Ground-state bootstrap of a ring of double wells

On the whole of ℝ⁴, with ħ = 1, H = ½(p_x² + p_y² + p_z² + p_w²) + V and
  V = −(x² + y² + z² + w²) + 0.25(x⁴ + y⁴ + z⁴ + w⁴) + 0.5[(x² − w²)² + (x² − y²)² + (y² − z²)² + (z² − w²)²].
Bound the ground energy E₀ on both sides.

Bounds, including derived ones, are rounded outwards (lower ones down, upper ones up). Widths and growth factors come from the printed numbers, and keep two significant digits.

Expanded, V = 1.25x⁴ − x²y² − x²w² + 1.25y⁴ − y²z² + 1.25z⁴ − z²w² + 1.25w⁴ − x² − y² − z² − w². The ground state is invariant under w → −w, z → −z, y → −y, x → −x, (y, w) → (w, y), (x, z) → (z, x) and (x, y, z, w) → (y, x, w, z). The partial derivatives of V are
  V_x = 5x³ − 2xy² − 2xw² − 2x
  V_y = −2x²y + 5y³ − 2yz² − 2y
  V_z = −2y²z + 5z³ − 2zw² − 2z
  V_w = −2x²w − 2z²w + 5w³ − 2w
Stationarity, ⟨[H, O]⟩ = 0, gives
  O = xp_x: ⟨p_x²⟩ = 5⟨x⁴⟩ − 2⟨x²y²⟩ − 2⟨x²w²⟩ − 2⟨x²⟩
So E₀ = ⟨ε⟩, with ε = 3.75x⁴ − 3x²y² − 3x²w² + 3.75y⁴ − 3y²z² + 3.75z⁴ − 3z²w² + 3.75w⁴ − 2x² − 2y² − 2z² − 2w².

Every state has ⟨O†O⟩ ≥ 0, and the ground state also has ⟨O†[H, O]⟩ ≥ 0, as O cannot lower its energy. For O = ∂_x + W, with a polynomial W, these are ⟨P⟩ ≥ 0 and ⟨N⟩ ≥ 0, where
  P = xV_x + W² − W_x, N = ½V_xx − 2WV_x + 0.5|∇W|², and likewise in the other variables.

From below:
  O = ∂_x + 0.2x: P₁ = 5x⁴ − 2x²y² − 2x²w² − 1.96x² − 0.2
  O = ∂_y + 0.2y: P₂ = −2x²y² + 5y⁴ − 2y²z² − 1.96y² − 0.2
  O = ∂_z + 0.2z: P₃ = −2y²z² + 5z⁴ − 2z²w² − 1.96z² − 0.2
  O = ∂_w + 0.2w: P₄ = −2x²w² − 2z²w² + 5w⁴ − 1.96w² − 0.2
  ε − 0.5P₁ − 0.5P₂ − 0.5P₃ − 0.5P₄ = 1.25x⁴ − x²y² − x²w² + 1.25y⁴ − y²z² + 1.25z⁴ − z²w² + 1.25w⁴ − 1.02x² − 1.02y² − 1.02z² − 1.02w² + 0.4
This equals −4 + vᵀGv, where the positive pivots of G's Gaussian elimination show that it is a sum of squares:
  v = (w², z², y², x², 1), G = [1.25, −0.5, 0, −0.5, −0.51; −0.5, 1.25, −0.5, 0, −0.51; 0, −0.5, 1.25, −0.5, −0.51; −0.5, 0, −0.5, 1.25, −0.51; −0.51, −0.51, −0.51, −0.51, 4.4], pivots ≈ 1.3, 1.1, 1.0, 0.66, 0.24
Hence E₀ ≥ −4.

From above:
  O = ∂_x + 4.1x: N₅ = −41x⁴ + 16.4x²y² + 16.4x²w² + 23.9x² − y² − w² + 7.405
  O = ∂_y + 4.1y: N₆ = 16.4x²y² − 41y⁴ + 16.4y²z² − x² + 23.9y² − z² + 7.405
  O = ∂_z + 4.1z: N₇ = 16.4y²z² − 41z⁴ + 16.4z²w² − y² + 23.9z² − w² + 7.405
  O = ∂_w + 4.1w: N₈ = 16.4x²w² + 16.4z²w² − 41w⁴ − x² − z² + 23.9w² + 7.405
  −ε − 0.092N₅ − 0.092N₆ − 0.092N₇ − 0.092N₈ = 0.022x⁴ − 0.0176x²y² − 0.0176x²w² + 0.022y⁴ − 0.0176y²z² + 0.022z⁴ − 0.0176z²w² + 0.022w⁴ − 0.0148x² − 0.0148y² − 0.0148z² − 0.0148w² − 2.72504
This equals −2.84 + vᵀGv:
  v = (w², z², y², x², 1), G = [0.022, −0.0088, 0, −0.0088, −0.0074; −0.0088, 0.022, −0.0088, 0, −0.0074; 0, −0.0088, 0.022, −0.0088, −0.0074; −0.0088, 0, −0.0088, 0.022, −0.0074; −0.0074, −0.0074, −0.0074, −0.0074, 0.11496], pivots ≈ 0.022, 0.018, 0.018, 0.012, 0.065
Hence E₀ ≤ 2.84.

Give weight 1 to x, y, z and w and weight 2 to each momentum. Both conditions, for all O up to a total weight, and stationarity, for products of two such O, form a semidefinite program in the moments. Its least and greatest ⟨H⟩ bound E₀, and its duals are checked exactly. The width between the bounds is relative to the zero-point energy, E₀ − min V ≈ 5.02.

constraints | free moments | lower | upper | width | seconds
⟨V⟩ with position moments only | 4 | −4.0001 | none | — | 0.05
weight 2, without ⟨O†[H, O]⟩ ≥ 0 | 4 | −3.76 | none | — | 0.1
weight 2 (19 operators) | 4 | −3.76 | 2.74 | 1.3 | 0.1
weight 3 (55 operators) | 10 | 0.89 | 2.37 | 0.29 | 0.5
weight 4 (140 operators) | 22 | 1.0109 | 1.43 | 0.083 | 2
weight 5 (316 operators) | 43 | 1.01804 | 1.031 | 0.0026 | 5
weight 6 (660 operators) | 80 | 1.018801 | 1.01905 | 5.0×10⁻⁵ | 17
weight 7 (1284 operators) | 143 | 1.0188295 | 1.0188359 | 1.3×10⁻⁶ | 120

Trial states give E₀ ≤ 1.080 (Hartree product) and E₀ ≤ 1.0188316 (26 oscillator states a variable). The bootstrap's upper bound passes the first at weight 5.

With constraints left out at weight 5, each bound's distance from the opposite end of the best interval, [1.0188295, 1.0188316], grows by the factor in brackets:

restriction | lower | upper
no product of two momenta | 1.0136 (×6.6) | 1.62 (×49)
no O above weight 2 mixes variables | 0.64 (×480) | 2.51 (×120)
no O above weight 2 mixes three variables | 1.0176 (×1.6) | 1.048 (×2.4)
⟨O†[H, O]⟩ ≥ 0 only to weight 4, stationarity kept | 1.0109 (×10) | 1.43 (×34)
⟨O†O⟩ only to weight 4 | 1.0166 (×2.8) | 1.080 (×5.0)

The same constraints bound other means. The further columns are uncertified.

mean of | certified at weight 5 | a loose optimum at weight 2, without ⟨O†[H, O]⟩ ≥ 0 | Hartree product state
x² | [0.4864, 0.4923] | 2.06 | 0.46
x²y² | [0.274, 0.286] | 4.24 | 0.21
y²w² | [0.249, 0.261] | 4.24 | 0.21
x⁴ | [0.547, 0.560] | 4.24 | 0.48
p_x² | [0.6645, 0.6711] | 0.12 | 0.66

The covariance of x² and y² is in [0.031, 0.050], so they are correlated. O = x − 0.14x³ + 0.08xy² + 0.04xz² + 0.08xw² has zero mean, ⟨O[H, O]⟩ ≤ 0.4338 and ⟨O²⟩ ≥ 0.4487, so E₁ − E₀ ≤ 0.967 (diagonalization gives 0.948). The variance of x is at least 0.486, so the dipole sum rule makes its polarizability at least 4 × 0.486² ≥ 0.944.